Cutting a C₁₁H₁₁ radical with one hexagon into fragments: lower bounds in the Hubbard model

The molecule is C₁₁H₁₁, with the SMILES [CH2]C=Cc1cccc(C=C)c1. Its 11 carbons, numbered in that order, have one π orbital each, and the 11 bonds are 1–2–…–10, 4–11 and 8–11. The Hamiltonian is H = −t Σ hᵢⱼ + U Σ nᵢ↑nᵢ↓, where hᵢⱼ = Σσ (c†ᵢσ cⱼσ + h.c.) hops along a bond. Here t = 1 and U = 8, so energies are in units of t.

We bound E₀, the lowest energy of this finite lattice model with 11 π electrons, using interacting pieces of at most six atoms.

Bounds are rounded outwards (lower ones down, upper ones up). Gaps and percentages come from the printed numbers.

From above, the best determinant found gives −2.700 and a Lanczos vector of spin 1/2 over 213,444 determinants gives E₀ ≤ −3.594, with a hopping energy of −6.84. For a lower bound, put xᵢ = nᵢ − 1 and qᵢ = xᵢ²/2. Since Σxᵢ = 0, the on-site terms equal 8Σqᵢ. If H is cut into pieces, E₀ is at least the sum of their lowest eigenvalues, each taken over all electron numbers N and spins S (Anderson's bound).

Start with the bonds. Each term is shared equally among those of the 11 pieces that contain it. Like pieces share a row.

piece | how many | N, S | energy ≥
−h₁₂ + 8q₁ + 4q₂ | 2 | 2, 0 | −0.60556
−h₂₃ + 4(q₂ + q₃) | 3 | 2, 0 | −0.82843
−h₃₄ + 4q₃ + (8/3)q₄ | 6 | 2, 0 | −0.93675

So E₀ ≥ −2×0.60556 − 3×0.82843 − 6×0.93675 = −9.31691. The pieces' ground states disagree: ⟨q₉⟩ is 0.042 in {9, 10} but 0.090 in {8, 9} (the trial state has 0.037). Moving a little of a term to the piece where it contributes the higher energy raises the sum.

The next table tunes the shares, then adds a free-electron piece that spans the whole graph (its minimum is −Σ|one-electron levels|), and then lets overlapping pieces trade terms Sᵢ·Sⱼ, xᵢxⱼ and longer hops that cancel in the sum. A piece that lies inside a larger one is dropped. A linking piece is a bond that those rings miss, with its neighbours if that makes at most six.

pieces | how many | atoms in each | equal | tuned | free piece | trades | gap/hopping energy | seconds
bonds | 11 | 2 | −9.317 | −9.113 | −8.588 | −8.588 | 73% | 2.0
stars (an atom and its neighbours) | 9 | 3–4 | −5.418 | −4.329 | −4.329 | −4.200 | 8.9% | 4.1
connected triples | 13 | 3 | −5.818 | −4.800 | −4.800 | −4.743 | 17% | 5.8
hexagons with linking pieces | 4 | 4–6 | −4.580 | −3.929 | −3.929 | −3.805 | 3.1% | 7.8
connected sets of four | 17 | 4 | −5.682 | −4.148 | −4.148 | −3.959 | 5.3% | 20
bonds with all their neighbours | 9 | 4–5 | −5.202 | −3.979 | −3.979 | −3.857 | 3.8% | 16

For the hexagons with linking pieces, the three steps remove 66%, 0% and 13% of the equal shares' gap.

Here is a whole certificate on the hexagons with linking pieces, with the shares from the column “trades” rounded. One piece is left with no terms. A piece's slack is its mean in the trial state less its bound.

piece | copies | N, S | energy ≥ | slack
−h₁₂ − 0.91h₂₃ − 0.61h₃₄ + 8q₁ + 7.92q₂ + 4.94q₃ + 0.17q₄ − 0.81x₂x₃ − 1.4x₂x₄ − 2.41x₃x₄ − 0.02S₂·S₃ − 0.13S₂·S₄ − 0.36S₃·S₄ | 1 | 4, 1 | −0.753 | 0.019
−0.09h₂₃ − 0.39(h₃₄ + h₄₅) − 0.62h₄,₁₁ + 0.08q₂ + 3.06q₃ + 7.72q₄ + 0.21q₅ + 0.48q₁₁ + 0.81x₂x₃ + 1.4x₂x₄ + 2.41x₃x₄ + 0.99x₄x₅ − 0.45x₄x₁₁ − 0.49x₅x₁₁ + 0.02S₂·S₃ + 0.13S₂·S₄ + 0.36S₃·S₄ + 0.32S₄·S₅ + 0.23S₄·S₁₁ + 0.24S₅·S₁₁ | 1 | 5, 1/2 | −0.784 | 0.078
−0.61h₄₅ − 0.38h₄,₁₁ − (h₅₆ + h₆₇) − 0.71h₇₈ − 0.36h₈,₁₁ + 0.11q₄ + 7.79q₅ + 8q₆ + 7.8q₇ + 1.48q₈ + 7.1q₁₁ − 0.99x₄x₅ + 0.45x₄x₁₁ + 0.49x₅x₁₁ − 1.01x₇x₈ + 0.61x₇x₁₁ + 1.33x₈x₁₁ − 0.32S₄·S₅ − 0.23S₄·S₁₁ − 0.24S₅·S₁₁ − 0.35S₇·S₈ − 0.41S₇·S₁₁ − 0.16S₈·S₁₁ | 1 | 6, 1 | −1.118 | 0.082
−0.29h₇₈ − (h₈₉ + h₉,₁₀) − 0.64h₈,₁₁ + 0.2q₇ + 6.52q₈ + 8(q₉ + q₁₀) + 0.42q₁₁ + 1.01x₇x₈ − 0.61x₇x₁₁ − 1.33x₈x₁₁ + 0.35S₇·S₈ + 0.41S₇·S₁₁ + 0.16S₈·S₁₁ | 1 | 3, 1/2 or 7, 1/2 | −1.164 | 0.045

So E₀ ≥ −0.753 − 0.784 − 1.118 − 1.164 = −3.819. The slacks add up to 0.224, which is this certificate's gap up to rounding, and 37% of that lies in the piece on {4, 5, 6, 7, 8, 11}. The best entry in the table of all the cuts gives −3.805 ≤ E₀ ≤ −3.594.